Glauber dynamics of a lattice gas on the ruby lattice 3.4.6.4

Every site of the ruby lattice 3.4.6.4 (each site has 2 hexagon bonds and 2 triangle bonds) has a particle (●) or none (○). A configuration's weight has a factor 1/3 per hexagon bond with both ends occupied, 0 per triangle bond with both ends occupied and 1/4 per particle. At rate 1 each site is redrawn given the rest. Bound the generator's least nonzero decay rate Δ, for all large periodic systems whose sides are multiples of 6 cells.

All bounds and ranges are rounded outwards (lower limits down, upper ones up). The percentage width comes from the printed bounds.

Dobrushin's bound. A one-site difference between two coupled copies heals at rate 1. It spreads to a neighbour no faster than its influence, the total variation by which it changes that neighbour's law. So Δ ≥ 1 − Σ influence. Throughout, outside neighbours are treated as independent, even if shared or adjacent, which only adds cases. A site's law, as one neighbour (the partner) changes, with one row for each value of its odds:
other neighbours | odds ●:○ without the partner | P(●) if the partner is ●, ○ | influence
hexagon bond:
hexagon ●, triangle ●● | 0:1 | 0, 0 | 0
hexagon ●, triangle ○○ | 1:12 | 1/37, 1/13 | 24/481
hexagon ○, triangle ○○ | 1:4 | 1/13, 1/5 | 8/65
triangle bond:
hexagon ●●, triangle ● | 0:1 | 0, 0 | 0
hexagon ●●, triangle ○ | 1:36 | 0, 1/37 | 1/37
hexagon ●○, triangle ○ | 1:12 | 0, 1/13 | 1/13
hexagon ○○, triangle ○ | 1:4 | 0, 1/5 | 1/5
Here 1 − (2·8/65 + 2·1/5) gives Δ ≥ 23/65.

Pairs. Minus the generator is a sum H of projectors hₓ = 1 − (conditional average over site x), which commute unless adjacent, so H² ≥ H + Σ{h,h′} over bonds. Also {h,h′} ≥ −c(h + h′), with c the two sites' maximal correlation given the rest. The largest distinct values:
bond | their odds without each other | joint weights | c²
hexagon | 1:4, 1:4 | [[1,12], [12,48]] | 96²/(13·60·13·60) = 64/4225
triangle | 1:4, 1:4 | [[0,1], [1,4]] | 1²/(1·5·1·5) = 1/25
So the largest c on each bond equals the largest influence, and this gains nothing on Dobrushin.

The coefficient of h may depend on the other sites, which h leaves alone. An exact check shows {h,h′} + ah + a′h′ ≥ 0 with these a, listed by the site's odds without its partner, for partner ●, ○ (a dash where h vanishes):
hexagon bond: 1:12 → 0.27, 0.05; 1:4 → 0.4, 0.1
triangle bond: 1:36 → –, 0.03; 1:12 → –, 0.08; 1:4 → –, 0.21
Over its bonds, a site's a add up to 2·0.27 + 2·0.03 = 0.6 amid hexagon ●●, triangle ○○; 0.05 + 0.4 + 2·0.08 = 0.61 amid hexagon ●○, triangle ○○; 2·0.1 + 2·0.21 = 0.62 amid hexagon ○○, triangle ○○. The largest possible sum is 0.62, so Δ ≥ 0.38.

Clusters. A semidefinite program shares the products in H² among the bonds and the connected sets of k sites, so that each set's Σb{h,h′} + Σah is ≥ 0 for every boundary. Then Δ ≥ 1 − Σa, summed over the sets that contain a site.
k | shapes | boundary cases | Δ ≥ (each a constant) | Δ ≥ (each a depends on the neighbours) | unknowns in the latter | seconds
2 | 2 | 14 | 0.353 | 0.406 | 7 | 0.01
3 | 3 | 70 | 0.567 | 0.592 | 34 | 0.07
4 | 7 | 335 | 0.586 | 0.609 | 99 | 0.6
Without the positive products of non-neighbours, k = 4 gives 0.590.

Upper bound. Δ ≤ ⟨H²⟩/⟨H⟩ for any test function. Take Σεₓuₓ, with u = 1, 0 on ●, ○ and ε having phases in multiples of π/3 whose differences have mean cosine −1 on hexagon bonds and −1/2 on triangle bonds (averaging over the pattern's symmetric images gives every such bond that mean). With dₓ = hₓuₓ, the ratio is 1 + 2Σ_bonds Re(ε*ε′)⟨dd′⟩/Σ_sites |ε|²⟨d²⟩. Each average lies between its extremes over all boundary conditions of a surrounding patch:
patch | ⟨d²⟩ | ⟨dd′⟩ hexagon | ⟨dd′⟩ triangle | Δ ≤
8 sites (0.01 s) | 0.092 to 0.14 | 0.0072 to 0.015 | 0.0149 to 0.0255 | 0.791
10 sites (0.02 s) | 0.094 to 0.131 | 0.0072 to 0.014 | 0.0149 to 0.0223 | 0.777
14 sites (0.03 s) | 0.094 to 0.106 | 0.0074 to 0.0112 | 0.0154 to 0.0192 | 0.716
20 sites (0.9 s) | 0.098 to 0.106 | 0.00749 to 0.00861 | 0.0159 to 0.0177 | 0.709
Per cell, the last is 1 + (−12·0.00749 − 6·0.0159)/(6·0.106). So 0.609 ≤ Δ ≤ 0.709, a width of 14% of the upper bound.